# Anderson's bound from overlapping clusters, with boundary terms: 6 electrons in 6 orbitals of the triplet [CH]CCC with its C3–C4 bond stretched to 2.15 Å

The triplet C₄H₈ (SMILES [CH]CCC, with its heavy atoms numbered from the left), with its C3–C4 bond stretched from 1.52 to 2.15 Å. Bond lengths in Å: C3–H8 1.09. We keep 6 electrons in 6 atom-centred combinations of ROHF/6-31G* orbitals of the triplet, and freeze the other 26. They are 1 = sp(C3→C4), 2 = sp(C4→C3), 3 = sp(C3→H8), 4 = s(H8), 5 = sp(C1), 6 = p(C1). Only the Coulomb integrals (pp|qq) and the larger exchange integrals (pq|pq) are kept, and the mean field of the others is included in h. Off-diagonal elements of h that are smaller than 30 millihartree are dropped.

H = Σ h_pq E_pq + ½ Σ (pq|rs) (E_pq E_rs − δ_qr E_ps), where E_pq = a†_p↑ a_q↑ + a†_p↓ a_q↓. It is defined by these rounded integrals, in units of 10 millihartree, with h_pq = h_qp and (pq|rs) = (qp|rs) = (rs|pq). Any others are zero.
h11 = −211, h22 = −153, h33 = −222, h44 = −180, h55 = −159, h66 = −157, h12 = −16, h13 = −5, h15 = −3, h16 = −4, h24 = −3, h34 = −41
(11|11) = 67, (11|22) = 35, (11|33) = 60, (11|44) = 36, (11|55) = 18, (11|66) = 20, (22|22) = 65, (22|33) = 28, (22|44) = 21, (22|55) = 13, (22|66) = 13, (33|33) = 81, (33|44) = 50, (33|55) = 19, (33|66) = 21, (44|44) = 81, (44|55) = 18, (44|66) = 19, (55|55) = 60, (55|66) = 50, (66|66) = 55
(13|13) = 6, (56|56) = 4

Proved bounds are rounded outwards, and the gaps between them come from the printed numbers. Means, estimates and other approximate numbers below are rounded one at a time, so a list of them can miss its exact total in the last digit, and one that shows as zero may just be small. The bounds and gains that are used to compare choices come from unrounded coefficients, so a proof with rounded ones can differ from them. Choices that are combined are tuned again together, so their gains do not simply add.

The aim is to bound the lowest energy E of 6 electrons from below. If H is a sum of terms H_c on small clusters, and each has the lowest level e_c, then every H_c − e_c is a sum of squares, and E ≥ Σ e_c. Let z1 = E_11 − 1 be the excess of electrons in orbital 1, S1 its spin, T12 = E_12 + E_21 a hop and P12 = (E_12² + E_21²)/2 a pair hop, and so on.

## A trial state

For an upper bound use a Gutzwiller state ψ. Start from the determinant with these molecular orbitals, given as unnormalized combinations of orbitals 1 to 6:
two electrons in each of (13, 20, 0, 0, 1, 2) and (1, 0, 19, 20, 0, 0)
one up electron in each of (0, −1, 0, 0, 20, 0) and (1, −2, 0, 0, 0, 20)
Expand it in occupations of the original orbitals, and multiply each term by g_p for every doubly occupied p, with g = (1, 0.4, 1, 0.7, 0.7, 0.65).
Summing exactly over its determinants gives ⟨z⟩ ≈ (0.01, −0.01, 0.10, −0.10, 0.00, 0.00) and E ≤ −756.98.

## Making H short-ranged

Choose a few clusters so that every hop and exchange integral lies in one, preferring those whose couplings are strong and share an orbital: A = {1, 2, 3}, B = {1, 3, 4}, C = {1, 5, 6} and D = {2, 3, 4}. We allow at most four clusters of three orbitals, and stop sooner if an extra one would add little in that respect.
In terms of the z, H has the constant −666, the linear terms −11.5 z1 − 10.5 z2 − 6.5 z3 + 4.5 z4 − 13 z5 − 8.5 z6, and the repulsion ½ Σ J_pq z_p z_q, with J_pq = (pp|qq) − ½ (pq|pq) for p ≠ q and J_pp = (pp|pp). An exchange integral also contributes (pq|pq)(P_pq − 2 S_p·S_q). The repulsion reaches beyond the clusters, so split it into a part that fits inside them and a long-ranged part W(z) that is a sum of squares when the charges add up to zero. The more is kept inside, the less is lost with W. Tuned numerically for clusters that share each term equally, and rounded, the part inside is
4.3 z1² + 4 z2² + 3.6 z3² + 3.9 z4² + 38.3 z5² + 36.9 z6² − 22.3 z1 z2 + 10.1 z1 z3 − 7.6 z1 z4 + 2 z1 z5 + 3.7 z1 z6 − 12.7 z2 z3 − 16 z2 z4 − 23.1 z3 z4 + 67.4 z5 z6
Exact elimination shows that the rest, W, is nonnegative for charges that add up to zero. So W(z − m) ≥ 0 for m = (0, 0, 0.1, −0.1, 0, 0), which is near ⟨z⟩ and has the same sum as z. Dropping that square leaves W(z) − W(z − m), which has at most a constant and terms that are linear in z. Since Σ z = 0, we can also take a tuned chemical potential μ = −7.3 from every linear term and put it in the constant, which matters because the number of electrons in a cluster is not fixed. Then
H ≥ −666.004 − 3.87 z1 − 2.83 z2 + 0.87 z3 + 11.79 z4 − 5.6 z5 − z6 + 4.3 z1² + 4 z2² + 3.6 z3² + 3.9 z4² + 38.3 z5² + 36.9 z6² − 22.3 z1 z2 + 10.1 z1 z3 − 7.6 z1 z4 + 2 z1 z5 + 3.7 z1 z6 − 12.7 z2 z3 − 16 z2 z4 − 23.1 z3 z4 + 67.4 z5 z6 − 16 T12 − 5 T13 − 12 S1·S3 + 6 P13 − 3 T15 − 4 T16 − 3 T24 − 41 T34 − 8 S5·S6 + 4 P56

## Equal shares

Divide each term about equally among the clusters that contain it:
HA = −1.3 z1 − 1.4 z2 + 0.3 z3 + 1.4 z1² + 2 z2² + 1.2 z3² − 22.3 z1 z2 − 16 T12 + 5 z1 z3 − 2.5 T13 − 6 S1·S3 + 3 P13 − 6.3 z2 z3
HB = −1.3 z1 + 0.3 z3 + 5.9 z4 + 1.4 z1² + 1.2 z3² + 1.9 z4² + 5.1 z1 z3 − 2.5 T13 − 6 S1·S3 + 3 P13 − 7.6 z1 z4 − 11.6 z3 z4 − 20.5 T34
HC = −1.27 z1 − 5.6 z5 − z6 + 1.5 z1² + 38.3 z5² + 36.9 z6² + 2 z1 z5 − 3 T15 + 3.7 z1 z6 − 4 T16 + 67.4 z5 z6 − 8 S5·S6 + 4 P56
HD = −1.43 z2 + 0.27 z3 + 5.89 z4 + 2 z2² + 1.2 z3² + 2 z4² − 6.4 z2 z3 − 16 z2 z4 − 3 T24 − 11.5 z3 z4 − 20.5 T34

| cluster | lowest level, rounded down, with its three best numbers of electrons |
| --- | --- |
| A | −22.32 with 2 (singlet); −22.31 with 3 (doublet); −22.28 with 5 (doublet) |
| B | −35.01 with 2 (singlet); −34.98 with 3 (doublet); −35.01 with 4 (singlet) |
| C | 0.14 with 2 (triplet); −4.1 with 3 (doublet); −2.45 with 4 (triplet) |
| D | −33.43 with 0 (singlet); −34.89 with 3 (doublet); −34.33 with 4 (singlet) |

So E ≥ −666.004 − 22.32 − 35.01 − 4.1 − 34.89 = −762.324.

## Where the clusters disagree

The bound can be low because we dropped a square, or because the separate ground states of the clusters fail to fit together into one state of all the electrons. To fit, they must at least agree about the orbitals that they share. We compare seven types of operator on those orbitals: charges, squared charges, products of charges, hops, spin couplings, pair hops and hops times charges, by which we mean (z_p + z_q) T_pq. Here are the means in those ground states, for up to three operators of each type, on which they differ most.

| operator | in each cluster | in ψ |
| --- | --- | --- |
| z1 | 0.12 in A, −0.96 in B, 0.00 in C | 0.01 |
| z3 | −0.93 in A, 0.28 in B, 0.09 in D | 0.10 |
| z4 | −0.32 in B, −0.09 in D | −0.10 |
| z1² | 0.37 in A, 0.97 in B, 0.05 in C | 0.29 |
| z2² | 0.36 in A, 0.01 in D | 0.29 |
| z3² | 0.96 in A, 0.49 in B, 0.42 in D | 0.42 |
| z1 z3 | −0.17 in A, −0.30 in B | 0.00 |
| P13 | −0.11 in A, −0.08 in B | 0.00 |
| (z1 + z3) T13 | −0.25 in A, −0.17 in B | 0.01 |
| z2 z3 | 0.14 in A, −0.01 in D | 0.00 |
| T23 | 0.29 in A, 0.03 in D | −0.05 |
| S2·S3 | −0.02 in A, 0.01 in D | 0.00 |
| P23 | −0.07 in A, −0.01 in D | 0.00 |
| (z2 + z3) T23 | −0.20 in A, 0.09 in D | 0.00 |
| z3 z4 | −0.46 in B, −0.41 in D | −0.42 |
| T34 | 1.85 in B, 1.95 in D | 1.96 |
| S3·S4 | −0.37 in B, −0.43 in D | −0.43 |
| P34 | 0.36 in B, 0.40 in D | 0.41 |
| (z3 + z4) T34 | −0.03 in B, 0.00 in D | 0.00 |

Adding x times an operator to one cluster and taking it from another leaves the sum unchanged. To first order it raises the bound by x times the difference of the means, so it should be added where its mean is larger. But that holds only until another level of a cluster becomes its lowest, which can be almost at once, as tuning μ tends to leave two levels nearly tied. So the means are only a guide. Even operators that aren't in H can be moved.

Here is the bound when some types of operator may be moved in the best way, with μ and the split of the repulsion tuned again each time (computed, not proved). With exactly equal shares it is about −762.18, and all the types together would give about −759.14. To find which of them matter, add them one at a time, best first. Stop at four, or once all the rest would gain less than 1 millihartree or 8% of the remaining gap to the upper bound. Besides rounding, two things can make a proof fall short of these bounds: its tuning favours small coefficients, and leaves W a safety margin.

Alone: charges, −761.98; squared charges, −760.74; products of charges, −762.12; hops, −762.12; spin couplings, −762.12; pair hops, −762.11; hops times charges, −762.12. Take the squared charges.

Adding next: charges, −759.84; products of charges, −760.59; hops, −760.59; spin couplings, −760.67; pair hops, −760.64; hops times charges, −760.67. Take the charges.

Adding next: products of charges, −759.71; hops, −759.71; spin couplings, −759.74; pair hops, −759.77; hops times charges, −759.84. Take the hops.

Adding next: products of charges, −759.34; spin couplings, −759.47; pair hops, −759.65; hops times charges, −759.70. Take the products of charges.

## A second bound

Tuned again for that choice, and rounded, the part inside is
−1.2 z1² + 20.3 z2² + 19.9 z3² + 22.2 z4² + 27.6 z5² + 26.6 z6² − 11.8 z1 z2 + 2.3 z1 z3 − 16.8 z1 z4 − 17.4 z1 z5 − 15.5 z1 z6 − 4.2 z2 z3 − 9.3 z2 z4 + 11.3 z3 z4 + 46.6 z5 z6
Exact elimination shows that the new W is also nonnegative for charges that add up to zero. With the same m, and μ = −9.5,
H ≥ −666.002 − 1.81 z1 − 0.81 z2 + 3.25 z3 + 14.21 z4 − 3.4 z5 + 1.2 z6 − 1.2 z1² + 20.3 z2² + 19.9 z3² + 22.2 z4² + 27.6 z5² + 26.6 z6² − 11.8 z1 z2 + 2.3 z1 z3 − 16.8 z1 z4 − 17.4 z1 z5 − 15.5 z1 z6 − 4.2 z2 z3 − 9.3 z2 z4 + 11.3 z3 z4 + 46.6 z5 z6 − 16 T12 − 5 T13 − 12 S1·S3 + 6 P13 − 3 T15 − 4 T16 − 3 T24 − 41 T34 − 8 S5·S6 + 4 P56

Letting the squared charges, charges, hops and products of charges move, and rounding, gives
HA = −0.8 z1 − 0.8 z2 − z1² + 20.1 z2² − 0.1 z3² − 11.8 z1 z2 − 16 T12 + 8.8 z1 z3 − 0.9 T13 − 6 S1·S3 + 3 P13 + 5.6 z2 z3 − 0.1 T23
HB = −z1 + 0.4 z3 + 7.8 z4 + 0.8 z1² + 12.1 z3² + 11.1 z4² − 6.5 z1 z3 − 4.1 T13 − 6 S1·S3 + 3 P13 − 16.8 z1 z4 + 1.8 z3 z4 − 28.1 T34
HC = −0.01 z1 − 3.4 z5 + 1.2 z6 − z1² + 27.6 z5² + 26.6 z6² − 17.4 z1 z5 − 3 T15 − 15.5 z1 z6 − 4 T16 + 46.6 z5 z6 − 8 S5·S6 + 4 P56
HD = −0.01 z2 + 2.85 z3 + 6.41 z4 + 0.2 z2² + 7.9 z3² + 11.1 z4² − 9.8 z2 z3 + 0.1 T23 − 9.3 z2 z4 − 3 T24 + 9.5 z3 z4 − 12.9 T34

| cluster | lowest level, rounded down, with its three best numbers of electrons |
| --- | --- |
| A | −20.41 with 2 (singlet); −20.45 with 3 (doublet); −20.43 with 4 (singlet) |
| B | −47.3 with 2 (singlet); −47.27 with 3 (doublet); −47.25 with 4 (singlet) |
| C | −3.8 with 2 (triplet); −3.81 with 3 (doublet); −3.84 with 4 (triplet) |
| D | −21.96 with 2 (singlet); −21.98 with 3 (doublet); −21.98 with 4 (singlet) |

So E ≥ −666.002 − 20.45 − 47.3 − 3.84 − 21.98 = −759.572.

The lower bound is at most 2.60 below the upper bound. Evaluating each nonnegative part in ψ shows where that slack lies.

| part | slack |
| --- | --- |
| the dropped square W(z − m) | 0.11 |
| cluster A, above its lowest level | 0.44 |
| cluster B, above its lowest level | 0.53 |
| cluster C, above its lowest level | 0.95 |
| cluster D, above its lowest level | 0.55 |
| rounding of the total and of the rows above | 0.02 |

## Result

So, rounding outwards, −759.58 ≤ E ≤ −756.98 is proved for this Hamiltonian. The window is 2.60 wide (about 26 millihartree). Diagonalizing in floating point gives E ≈ −757.39, which isn't part of the proof.

# The same method for 6 electrons in 6 orbitals of the triplet [CH]CCC with its C3–C4 bond stretched to 3.90 Å

The triplet C₄H₈ (SMILES [CH]CCC, with its heavy atoms numbered from the left), with its C3–C4 bond stretched from 1.52 to 3.90 Å. Bond lengths in Å: C3–H8 1.09. We keep 6 electrons in 6 atom-centred combinations of ROHF/6-31G* orbitals of the triplet, and freeze the other 26. They are 1 = sp(C3→C4), 2 = sp(C4→C3), 3 = sp(C3→H8), 4 = s(H8), 5 = sp(C1), 6 = p(C1). Only the Coulomb integrals (pp|qq) and the larger exchange integrals (pq|pq) are kept, and the mean field of the others is included in h. Off-diagonal elements of h that are smaller than 30 millihartree are dropped.

H = Σ h_pq E_pq + ½ Σ (pq|rs) (E_pq E_rs − δ_qr E_ps), where E_pq = a†_p↑ a_q↑ + a†_p↓ a_q↓. It is defined by these rounded integrals, in units of 10 millihartree, with h_pq = h_qp and (pq|rs) = (qp|rs) = (rs|pq). Any others are zero.
h11 = −187, h22 = −106, h33 = −209, h44 = −172, h55 = −156, h66 = −154, h12 = −4, h13 = −5, h14 = 3, h15 = −3, h16 = −4, h34 = −41
(11|11) = 58, (11|22) = 18, (11|33) = 57, (11|44) = 35, (11|55) = 19, (11|66) = 20, (22|22) = 55, (22|33) = 15, (22|44) = 13, (22|55) = 9, (22|66) = 10, (33|33) = 81, (33|44) = 50, (33|55) = 19, (33|66) = 21, (44|44) = 81, (44|55) = 18, (44|66) = 20, (55|55) = 60, (55|66) = 50, (66|66) = 55
(13|13) = 6, (56|56) = 4

The aim is to bound the lowest energy E of 6 electrons from below.

## A trial state

For an upper bound use a Gutzwiller state ψ. Start from the determinant with these molecular orbitals, given as unnormalized combinations of orbitals 1 to 6:
two electrons in each of (23, 50, 1, −2, 48, 35) and (1, 0, 25, 24, 0, 0)
one up electron in each of (−4, −34, 0, 0, 50, −19) and (2, −12, 0, 0, −7, 25)
Expand it in occupations of the original orbitals, and multiply each term by g_p for every doubly occupied p, with g = (0.7, 0.05, 0.9, 0.75, 0.05, 0.1).
Summing exactly over its determinants gives ⟨z⟩ ≈ (−0.01, 0.00, 0.11, −0.10, 0.00, 0.00) and E ≤ −688.88.

## Making H short-ranged

Choose a few clusters so that every hop and exchange integral lies in one, preferring those whose couplings are strong and share an orbital: A = {1, 2, 3}, B = {1, 3, 4} and C = {1, 5, 6}. We allow at most four clusters of three orbitals, and stop sooner if an extra one would add little in that respect.
In terms of the z, H has the constant −615, the linear terms −12 z1 − 13.5 z2 − 9.5 z3 + 4.5 z4 − 13 z5 − 7.5 z6, and the repulsion ½ Σ J_pq z_p z_q, with J_pq = (pp|qq) − ½ (pq|pq) for p ≠ q and J_pp = (pp|pp). An exchange integral also contributes (pq|pq)(P_pq − 2 S_p·S_q). The repulsion reaches beyond the clusters, so split it into a part that fits inside them and a long-ranged part W(z) that is a sum of squares when the charges add up to zero. Tuned numerically for clusters that share each term equally, and rounded, the part inside is
5.9 z1² + 26.2 z2² + 0.1 z3² + 2.6 z4² + 22.2 z5² + 18.7 z6² − 2.7 z1 z2 + 2 z1 z3 − 15.5 z1 z4 − 7.7 z1 z5 − 8 z1 z6 + z2 z3 − 28.2 z3 z4 + 31.5 z5 z6
Exact elimination shows that the rest, W, is nonnegative for charges that add up to zero. So W(z − m) ≥ 0 for m = (0, 0, 0.1, −0.1, 0, 0), which is near ⟨z⟩ and has the same sum as z. Dropping that square leaves W(z) − W(z − m), which has at most a constant and terms that are linear in z. Since Σ z = 0, we can also take a tuned chemical potential μ = −9.6 from every linear term and put it in the constant, which matters because the number of electrons in a cluster is not fixed. Then
H ≥ −615.001 − 2.25 z1 − 3.8 z2 + 0.36 z3 + 14.34 z4 − 3.3 z5 + 2.2 z6 + 5.9 z1² + 26.2 z2² + 0.1 z3² + 2.6 z4² + 22.2 z5² + 18.7 z6² − 2.7 z1 z2 + 2 z1 z3 − 15.5 z1 z4 − 7.7 z1 z5 − 8 z1 z6 + z2 z3 − 28.2 z3 z4 + 31.5 z5 z6 − 4 T12 − 5 T13 − 12 S1·S3 + 6 P13 + 3 T14 − 3 T15 − 4 T16 − 41 T34 − 8 S5·S6 + 4 P56

## Equal shares

Divide each term about equally among the clusters that contain it:
HA = −0.8 z1 − 3.8 z2 + 0.2 z3 + 2 z1² + 26.2 z2² + 0.1 z3² − 2.7 z1 z2 − 4 T12 + z1 z3 − 2.5 T13 − 6 S1·S3 + 3 P13 + z2 z3
HB = −0.8 z1 + 0.16 z3 + 14.34 z4 + 2 z1² + 2.6 z4² + z1 z3 − 2.5 T13 − 6 S1·S3 + 3 P13 − 15.5 z1 z4 + 3 T14 − 28.2 z3 z4 − 41 T34
HC = −0.65 z1 − 3.3 z5 + 2.2 z6 + 1.9 z1² + 22.2 z5² + 18.7 z6² − 7.7 z1 z5 − 3 T15 − 8 z1 z6 − 4 T16 + 31.5 z5 z6 − 8 S5·S6 + 4 P56

| cluster | lowest level, rounded down, with its three best numbers of electrons |
| --- | --- |
| A | −3.19 with 2 (singlet); −3.27 with 3 (doublet); −3.29 with 4 (singlet) |
| B | −69.18 with 2 (singlet); −69.27 with 3 (doublet); −67.68 with 4 (singlet) |
| C | −0.73 with 2 (triplet); −4.45 with 3 (doublet); −1.89 with 4 (triplet) |

So E ≥ −615.001 − 3.29 − 69.27 − 4.45 = −692.011.

## Where the clusters disagree

The bound can be low because we dropped a square, or because the separate ground states of the clusters fail to fit together into one state of all the electrons. Here are the means in those ground states, for up to three operators of each type, on which they differ most.

| operator | in each cluster | in ψ |
| --- | --- | --- |
| z1 | 0.28 in A, −0.01 in B, 0.01 in C | −0.01 |
| z3 | 0.71 in A, 0.12 in B | 0.11 |
| z1² | 0.33 in A, 0.01 in B, 0.07 in C | 0.07 |
| z3² | 0.71 in A, 0.42 in B | 0.41 |
| T13 | 0.91 in A, 0.09 in B | 0.15 |
| (z1 + z3) T13 | 0.87 in A, −0.05 in B | −0.02 |

Here is the bound when some types of operator may be moved in the best way, with μ and the split of the repulsion tuned again each time (computed, not proved). With exactly equal shares it is about −691.91, and all the types together would give about −690.07.

Alone: charges, −691.60; squared charges, −691.45; products of charges, −691.63; hops, −691.52; spin couplings, −691.88; pair hops, −691.90; hops times charges, −691.62. Take the squared charges.

Adding next: charges, −691.24; products of charges, −691.20; hops, −691.28; spin couplings, −691.35; pair hops, −691.45; hops times charges, −691.35. Take the products of charges.

Adding next: charges, −691.05; hops, −690.85; spin couplings, −691.03; pair hops, −691.19; hops times charges, −691.07. Take the hops.

Adding next: charges, −690.69; spin couplings, −690.35; pair hops, −690.77; hops times charges, −690.83. Take the spin couplings.

## A second bound

Tuned again for that choice, and rounded, the part inside is
3 z1² + 25.7 z2² + 26.5 z3² + 27.5 z4² + 22.6 z5² + 19.1 z6² − 9.7 z1 z2 + 15.3 z1 z3 − 2.7 z1 z4 − 14.2 z1 z5 − 14.3 z1 z6 + z2 z3 + 23 z3 z4 + 32.5 z5 z6
Exact elimination shows that the new W is also nonnegative for charges that add up to zero. With the same m, and μ = −9.4,
H ≥ −615 − 2.5 z1 − 4 z2 + 14 z4 − 3.5 z5 + 2 z6 + 3 z1² + 25.7 z2² + 26.5 z3² + 27.5 z4² + 22.6 z5² + 19.1 z6² − 9.7 z1 z2 + 15.3 z1 z3 − 2.7 z1 z4 − 14.2 z1 z5 − 14.3 z1 z6 + z2 z3 + 23 z3 z4 + 32.5 z5 z6 − 4 T12 − 5 T13 − 12 S1·S3 + 6 P13 + 3 T14 − 3 T15 − 4 T16 − 41 T34 − 8 S5·S6 + 4 P56

Letting the squared charges, products of charges, hops and spin couplings move, and rounding, gives
HA = −0.8 z1 − 4 z2 + z1² + 25.7 z2² − 9.7 z1 z2 − 4 T12 − 1.2 z1 z3 − 0.2 T13 − 0.3 S1·S3 + 3 P13 + z2 z3
HB = −0.8 z1 + 14 z4 + 2.3 z1² + 26.5 z3² + 27.5 z4² + 16.5 z1 z3 − 4.8 T13 − 11.7 S1·S3 + 3 P13 − 2.7 z1 z4 + 3 T14 + 23 z3 z4 − 41 T34
HC = −0.9 z1 − 3.5 z5 + 2 z6 − 0.3 z1² + 22.6 z5² + 19.1 z6² − 14.2 z1 z5 − 3 T15 − 14.3 z1 z6 − 4 T16 + 32.5 z5 z6 − 8 S5·S6 + 4 P56

| cluster | lowest level, rounded down, with its three best numbers of electrons |
| --- | --- |
| A | −1.74 with 2 (singlet); −1.72 with 3 (doublet); −1.73 with 4 (singlet) |
| B | −69.55 with 2 (singlet); −69.49 with 3 (doublet); −67.52 with 4 (singlet) |
| C | −2.53 with 2 (triplet); −4.16 with 3 (doublet); −4.22 with 4 (triplet) |

So E ≥ −615 − 1.74 − 69.55 − 4.22 = −690.51.

The lower bound is at most 1.63 below the upper bound.

| part | slack |
| --- | --- |
| the dropped square W(z − m) | 0.02 |
| cluster A, above its lowest level | 0.62 |
| cluster B, above its lowest level | 0.43 |
| cluster C, above its lowest level | 0.55 |
| rounding of the total and of the rows above | 0.01 |

## Result

So −690.51 ≤ E ≤ −688.88 is proved for this Hamiltonian. The window is 1.63 wide (about 16 millihartree). Diagonalizing in floating point gives E ≈ −689.31, which isn't part of the proof.